33 particles with the logarithmic repulsion −ln r in a periodic 2D cell

33 identical classical particles lie in a periodic cell of area 33, which is a 1 : 2 rectangle. They and their images interact by v(r) = −ln r, in a uniform neutralizing background. Enclose e₀, the least value of the energy per particle e.

Bounds, including those on the frustration, are rounded outwards (lower ones down, upper ones up). Gaps come from the printed bounds.

The edges are 4.062, 8.124, and the wave exp(2πik·x) with indices (n₁ n₂) has k² = q/66, where q = 4n₁² + n₂². Take Ewald's split v = s + w with s = ½E₁(πr²), and let a hat denote the Fourier transform. Then e = b + ½ Σ s(r) + ½ Σ m ŵ(k). The first sum is over a particle's partners and images, averaged over particles, and the second over k ≠ 0, with m = |Σ exp(2πik·x)|²/1089. The constant is b = [−ŝ(0) − w(0)]/2 = −0.6804864. Both sums are nonnegative, so e₀ ≥ −0.6805.

A Bravais lattice fits if its reciprocal basis has integer indices with determinant ±33. The best found are:
basis | q | first three r (partners) | ½ Σ s | ½ Σ m ŵ | e, at most
(3 −6) (4 3) | 72, 73 | 1.044 (2), 1.052 (2), 1.135 (2) | 0.009201 | 0.011360 | −0.659925
(2 −7) (3 6) | 65, 72 | 0.992 (2), 1.044 (2), 1.237 (2) | 0.01034 | 0.01293 | −0.65721
(4 −1) (1 8) | 65, 68 | 0.992 (2), 1.015 (2), 1.331 (2) | 0.01098 | 0.01379 | −0.65571
(3 5) (3 −6) | 61, 72 | 0.961 (2), 1.044 (2), 1.354 (2) | 0.01149 | 0.01453 | −0.65446
None of 304 numerical descents beats the first.

Following Delsarte and Yudin, move a function g(x) = Σ g_k cos(2πk·x)/33 from the first sum to the second. Both stay nonnegative if g lies below s summed over images and g_k ≥ −ŵ(k), and the bound rises by [g₀ − g(0)]/2. Linear programs find g, and Taylor bounds on boxes prove the inequality. Gaps are relative to the 0.0206 between b and the upper bound. Unused waves have g_k = 0, so their ½ Σ m ŵ is dropped, which is listed for the best trial on the same scale. The relaxed (dual) optimum can give an unused wave an impossible m ≤ −0.002, and the first with k² < 5.5 is named.
q up to | waves | lower bound | gap | dropped | violated | seconds
20 | 36 | −0.6786 | 91% | 55% | m(0 5) = −0.13 | 0.2
41 | 70 | −0.6734 | 65% | 55% | m(3 3) = −0.51 | 0.4
73 | 120 | −0.66913 | 45% | 11% | m(2 9) = −0.0066 | 0.6
145 | 228 | −0.660390 | 2.3% | under 0.1% | m(1 12) = −0.23 | 0.98
221 | 350 | −0.660022 | 0.47% | under 0.1% | m(0 15) = −0.082 | 1.9
328 | 522 | −0.660011 | 0.42% | under 0.1% | m(9 3) = −0.13 | 3.6
So −0.660011 ≤ e₀ ≤ −0.659925.

Some waves of the best certificate, with m averaged over those related by symmetry (uncertified; 0 means zero within the solvers' tolerance):
indices | number | q | k | ŵ | ŵ + g_k | m, relaxed | m, trial
(0 1) | 2 | 1 | 0.123 | 10.0 | 10.0 | 0 | 0
(0 2) | 2 | 4 | 0.246 | 2.17 | 2.17 | 0 | 0
(1 0) | 2 | 4 | 0.246 | 2.17 | 2.17 | 0 | 0
(2 6) | 4 | 52 | 0.888 | 0.0170 | 0.00563 | 0 | 0
(1 7) | 4 | 53 | 0.896 | 0.0159 | 0.00520 | 0 | 0
(3 5) | 4 | 61 | 0.961 | 0.00944 | 0.0011 | 0 | 0
(0 8) | 2 | 64 | 0.985 | 0.00780 | 0 | 0.046 | 0
(4 0) | 2 | 64 | 0.985 | 0.00780 | 0 | 0.0074 | 0
(2 7) | 4 | 65 | 0.992 | 0.00732 | 0.00036 | 0 | 0
(4 1) | 4 | 65 | 0.992 | 0.00732 | 0 | 0.0081 | 0
(1 8) | 4 | 68 | 1.015 | 0.00607 | 0 | 0.047 | 0
(4 2) | 4 | 68 | 1.015 | 0.00607 | 0 | 0.078 | 0
(3 6) | 4 | 72 | 1.044 | 0.00474 | 0 | 0.33 | 0.50
(4 3) | 4 | 73 | 1.052 | 0.00446 | 0 | 0.25 | 0.50
(2 8) | 4 | 80 | 1.101 | 0.00291 | 0 | 0.084 | 0
(4 4) | 4 | 80 | 1.101 | 0.00291 | 0 | 0.23 | 0
(0 9) | 2 | 81 | 1.108 | 0.00274 | 0 | 0.27 | 0
(1 9) | 4 | 85 | 1.135 | 0.00216 | 0 | 0.25 | 0.50
(3 7) | 4 | 85 | 1.135 | 0.00216 | 2.4×10⁻⁵ | 0 | 0
(4 5) | 4 | 89 | 1.161 | 0.00171 | 0 | 0.073 | 0
Over all waves, and from unrounded values, the trial's ½ Σ (ŵ + g_k) m is under 1% of the gap, and its pairs' s − g is the rest.

The infinite triangular crystal has e = −0.660559. This cell provably frustrates it, by between 0.00054 and 0.00064 per particle.